The best order of 8 unequal line charges on a ring

8 classical particles move on a circle of radius 1: 4 of kind A (charge q = 2), 3 of kind B (charge q = 4) and 1 of kind C (charge q = 9). A pair at chord distance r adds −qq′ ln r. Find the order in the ground state, and enclose its energy E₀.

Bounds, including the cost of other orders, are rounded outwards (lower ones down, upper ones up), and the closest rival's energy down and its slack up. Percentages come from the printed bounds.

Clusters first. Each pair is best off diametrically opposite, which gives AA 6 × (−2.7726), AB 12 × (−5.5452), AC 4 × (−12.4766), BB 3 × (−11.0904), BC 3 × (−24.9533). So E₀ ≥ −241.22. The sum of a triple's three such pair energies has the minimum (certified as below) AAA −6.592 (×4), AAB −11.229 (×18), AAC −23.796 (×6), ABB −17.995 (×12), ABC −36.441 (×12), BBB −26.367 (×1), BBC −49.763 (×3). Each pair lies in 6 triples, and dividing the total by 6 gives E₀ ≥ −200.03. The 70 clusters of 4, divided by 15, give −173.38. The 56 clusters of 5, divided by 20, give −154.18.

In a fixed cyclic order a pair's angle θ stays between 0 and 2π, and with r = 2 sin(θ/2) its energy has a second derivative of at least (1/4)qq′. Under shifts δ with Σqδ = 0, the pairs' Taylor terms ½ × (1/4)qq′(δ − δ′)² add up to (29/8)Σqδ², as Σq = 29. So trial angles with net torques G (per radian) bound their whole order by E ≥ E_trial − Σ (2/29)G²/q. Take AABBABAC at 0, 29.1, 67.8, 117.6, 156.2, 195, 235.1, 297.9 degrees. For each later particle, a row gives the distance, the pair energy and the torque on that particle, each calculated from the angles.
A₁ | 0.5024, 2.7530401, 7.7057 | 1.1155, −0.8743517, 5.9526 | 1.7107, −4.2953545, 2.4225 | 1.957, −2.6856875, 0.4215 | 1.9829, −5.4764419, −0.5266 | 1.7732, −2.2911773, −1.0434 | 1.0316, −0.5595058, −14.949
A₂ | 0.6627, 3.2917555, 11.3903 | 1.3956, −2.6664861, 4.1061 | 1.7906, −2.3303076, 0.995 | 1.9849, −5.484463, 0.4947 | 1.9487, −2.6687323, −0.4617 | 1.4289, −6.4248599, −8.8135
B₃ | 0.8421, 2.7502432, 17.2345 | 1.3943, −2.6593133, 4.1133 | 1.7914, −9.3281691, 3.9712 | 1.9877, −5.4959448, 0.4451 | 1.8119, −21.3970852, −8.4127
B₄ | 0.661, 3.3116631, 11.4222 | 1.2505, −3.5765076, 9.9856 | 1.7098, −4.2911223, 2.4273 | 2, −24.9531751, −0.0471
A₅ | 0.6643, 3.2719033, 11.3586 | 1.2708, −0.9586155, 2.4305 | 1.8893, −11.4519627, 3.1253
B₆ | 0.6857, 3.0187527, 10.9601 | 1.5641, −16.1038535, 14.3435
A₇ | 1.042, −0.7408877, 14.7444
particle | G | slack
A₁ | 0.0167 | 9.62×10⁻⁶
A₂ | −0.0052 | 9.32×10⁻⁷
B₃ | −0.0085 | 1.25×10⁻⁶
B₄ | −0.0249 | 1.07×10⁻⁵
A₅ | 0.0376 | 4.88×10⁻⁵
B₆ | −0.0201 | 6.97×10⁻⁶
A₇ | 0.0135 | 6.28×10⁻⁶
C₈ | −0.0091 | 6.35×10⁻⁷
The rows' pair energies sum to −13.4294786 − 16.2830934 − 36.1302692 − 29.5091419 − 9.1386749 − 13.0851008 − 0.7408877. The minimum for AABBABAC is therefore in [−118.316732, −118.316646].

trial for AABBABAC | lower | upper | gap/(Σ_pairs qq′)
equal spacing | −128 | −113 | 4.3%
equilibrium rounded to 5° | −118.61 | −118.18 | 0.12%
equilibrium rounded to 1° | −118.325 | −118.313 | 0.0034%
equilibrium rounded to 0.1° | −118.316732 | −118.316646 | 2.5×10⁻⁵%
Here Σ_pairs qq′ = 348. Measured from the final upper bound, the cluster bounds leave 35%, 23%, 16% and 10%.

The closest rival, ABABABAC, taken at 0, 40.1, 78.8, 117.2, 155.6, 194.3, 234.4, 297.2, has the torques 0.005, 0.0197, −0.0067, 0, 0.0067, −0.0197, −0.005, 0, so it can't go below its energy less its slack, −118.31547 − 0.00002 = −118.31549. Certifying all 19 orders (up to rotation and reflection) at their equilibria, in interval arithmetic, took 0.02 s. The table has the lowest 14 and the highest two.
rank | order | spacings, each to the nearest degree | E, at least
1 | AABBABAC | 29, 39, 50, 39, 39, 40, 63, 62 | −118.316668
2 | ABABABAC | 40, 39, 38, 38, 39, 40, 63, 63 | −118.31548
3 | AABBBAAC | 29, 39, 50, 50, 39, 29, 62, 62 | −118.31299
4 | AABABBAC | 29, 38, 38, 39, 50, 40, 63, 62 | −118.30805
5 | AAABBBAC | 29, 28, 38, 50, 50, 40, 63, 62 | −118.2629
6 | AABACABB | 28, 38, 40, 63, 63, 40, 50, 38 | −118.2611
7 | AABABABC | 29, 38, 38, 38, 39, 40, 76, 62 | −118.186
8 | AABBAABC | 29, 39, 50, 38, 28, 39, 75, 62 | −118.149
9 | AAABBABC | 29, 28, 38, 50, 39, 40, 76, 62 | −118.146
10 | AABABACB | 28, 38, 38, 39, 40, 63, 75, 39 | −118.145
11 | AABABCAB | 28, 38, 39, 39, 76, 63, 40, 38 | −118.137
12 | AAABABBC | 29, 28, 38, 38, 39, 51, 76, 62 | −118.116
13 | AABAABBC | 29, 38, 38, 28, 38, 51, 76, 62 | −118.110
14 | AAABBACB | 27, 27, 38, 50, 40, 63, 75, 39 | −118.079
18 | AAABABCB | 27, 27, 38, 39, 39, 76, 75, 39 | −117.952
19 | AAAABBCB | 27, 27, 27, 38, 51, 76, 75, 39 | −117.859
The first equilibrium's energy is at most −118.316667. So −118.316668 ≤ E₀ ≤ −118.316667, and the ground state is AABBABAC. Any inequivalent order costs at least 0.0011 more, about 0.00032% of Σ_pairs qq′.